Rydberg blockade on a trivalent cage of 6 quadrilaterals and 6 hexagons, at detuning Δ = 0.5

Among 20 atoms, the blockaded pairs are the path 1–2–…–20, 1–4, 1–10, 2–13, 3–6, 5–8, 7–14, 9–16, 11–20, 12–19, 15–18, 17–20. No such pair may be doubly excited. In units of half the Rabi frequency, H = −Σ σˣᵢ − Δk on the allowed configurations, where k counts excited atoms and Δ = 0.5. Bound the lowest energy E₀.

Bounds, including those on Hψ/ψ, ⟨k⟩ and the cliques' levels, are rounded outwards (lower ones down, upper ones up). Widths come from the printed bounds.

Keeping the blockade only inside the cliques {1,2}, {3,4}, {5,6}, {7,8}, {9,16}, {10,11}, {12,19}, {13,14}, {15,18}, {17,20} enlarges the space, which can only lower the energy. Each clique is then a superatom whose drive grows as √size, with lowest level −(0.5 + √(0.25 + 4×2))/2 > −1.687, so E₀ ≥ −10×1.687 = −16.87.

Off-diagonal elements are ≤ 0, so E₀ ≥ min Hψ/ψ for any ψ > 0 (Barta). The N(k) configurations with k excitations leave at most F(k) atoms free to be excited. Take ψ = 0.84ᵏ. Then Hψ/ψ (last column) is lowest for an excited set that leaves the most free:
k | N | such a set | its free atoms | F | −k/0.84 − 0.5k − 0.84F ≥
0 | 1 | {} | {1…20} | 20 | −16.8
1 | 20 | {1} | {3,5…9,11…20} | 16 | −15.14
2 | 160 | {1,3} | {5,7,8,9,11…20} | 14 | −15.15
3 | 660 | {1,3,5} | {7,9,11…20} | 12 | −15.16
4 | 1516 | {1,3,5,7} | {9,11,12,13,15…20} | 10 | −15.17
5 | 1972 | {1,3,5,7,9} | {11,12,13,15,17,18,19,20} | 8 | −15.18
6 | 1438 | {1,3,5,7,9,13} | {11,15,17,18,19,20} | 6 | −15.19
7 | 580 | {1,3,5,7,9,11,13} | {15,17,18,19} | 4 | −15.2
8 | 136 | {1,3,5,7,9,11,13,15} | {17,19} | 2 | −15.21
9 | 20 | {1,3,5,7,9,11,13,15,17} | {19} | 1 | −16.06
10 | 2 | {1,3,5,7,9,11,13,15,17,19} | {} | 0 | −16.91
So this ψ gives E₀ ≥ −16.91. From above, ψ = 0.75ᵏ weights the rows by N×0.5625ᵏ ≈ 1, 11.3, 50.6, 117, 152, 111, 45.6, 10.3, 1.36, 0.113, 0.00634. The unrounded weights give ⟨k⟩ ≥ 3.965, so E₀ ≤ −(0.5 + 2/0.75)⟨k⟩ ≤ −12.55.

Now let ψ be any function of k. Barta gives E₀ ≥ −15.19 if every ratio r(k) = ψ(k+1)/ψ(k) has F(k)r(k) ≤ 15.19 − 0.5k − k/r(k−1). Rounding each down:
  r(0) = 15.19/20 → 0.759
  r(1) = (15.19 − 0.5 − 1/0.759)/16 → 0.835
  r(2) = (15.19 − 1 − 2/0.835)/14 → 0.842
  r(3) = (15.19 − 1.5 − 3/0.842)/12 → 0.843
  r(4) = (15.19 − 2 − 4/0.843)/10 → 0.844
  r(5) = (15.19 − 2.5 − 5/0.844)/8 → 0.845
  r(6) = (15.19 − 3 − 6/0.845)/6 → 0.848
  r(7) = (15.19 − 3.5 − 7/0.848)/4 → 0.858
  r(8) = (15.19 − 4 − 8/0.858)/2 → 0.932
  r(9) = (15.19 − 4.5 − 9/0.932)/1 → 1.033
and finally 15.19 − 5 − 10/1.033 ≈ 0.51 ≥ 0. This is a tridiagonal eigenproblem with squared off-diagonals (k+1)F(k) = 20, 32, 42, 48, 50, 48, 42, 32, 18, 10. Rayleigh's upper bound replaces F(k) by its mean (k+1)N(k+1)/N(k), giving 20, 2²×160/20 ≈ 32.0, 3²×660/160 ≈ 37.1, 4²×1516/660 ≈ 36.8, 5²×1972/1516 ≈ 32.5, 6²×1438/1972 ≈ 26.3, 7²×580/1438 ≈ 19.8, 8²×136/580 ≈ 15.0, 9²×20/136 ≈ 11.9, 10²×2/20 ≈ 10.0.

Barta's and Rayleigh's bounds, each optimized separately, with parameters counted after symmetry and widths relative to the 8.1025 that driving provably gains below −5:
  ψ(k), from the two tridiagonal eigenvalues (10 parameters): [−15.1850, −12.6195], 32%
  a factor per excited atom (3 parameters): [−16.8615, −12.5631], 53%
  × a function of k (12 parameters, 0.1 s): [−15.1850, −12.6226], 32%
  × a factor per free atom (15 parameters, 0.3 s): [−13.6817, −12.9389], 9.2%
  × second-neighbour pair factors (22 parameters, 0.4 s): [−13.5039, −12.9615], 6.7%
  eigenvector (all 6505 configurations): [−13.1026, −13.1025]

Elsewhere ψ(k) gives [−4.24, −4.15] at Δ = −4, [−12.74, −10.77] at Δ = 0, [−24.93, −23.31] at Δ = 2 and [−200.50, −200.49] at Δ = 20. For large Δ the ends approach −10Δ − 10/Δ and −10Δ − 10.0/Δ.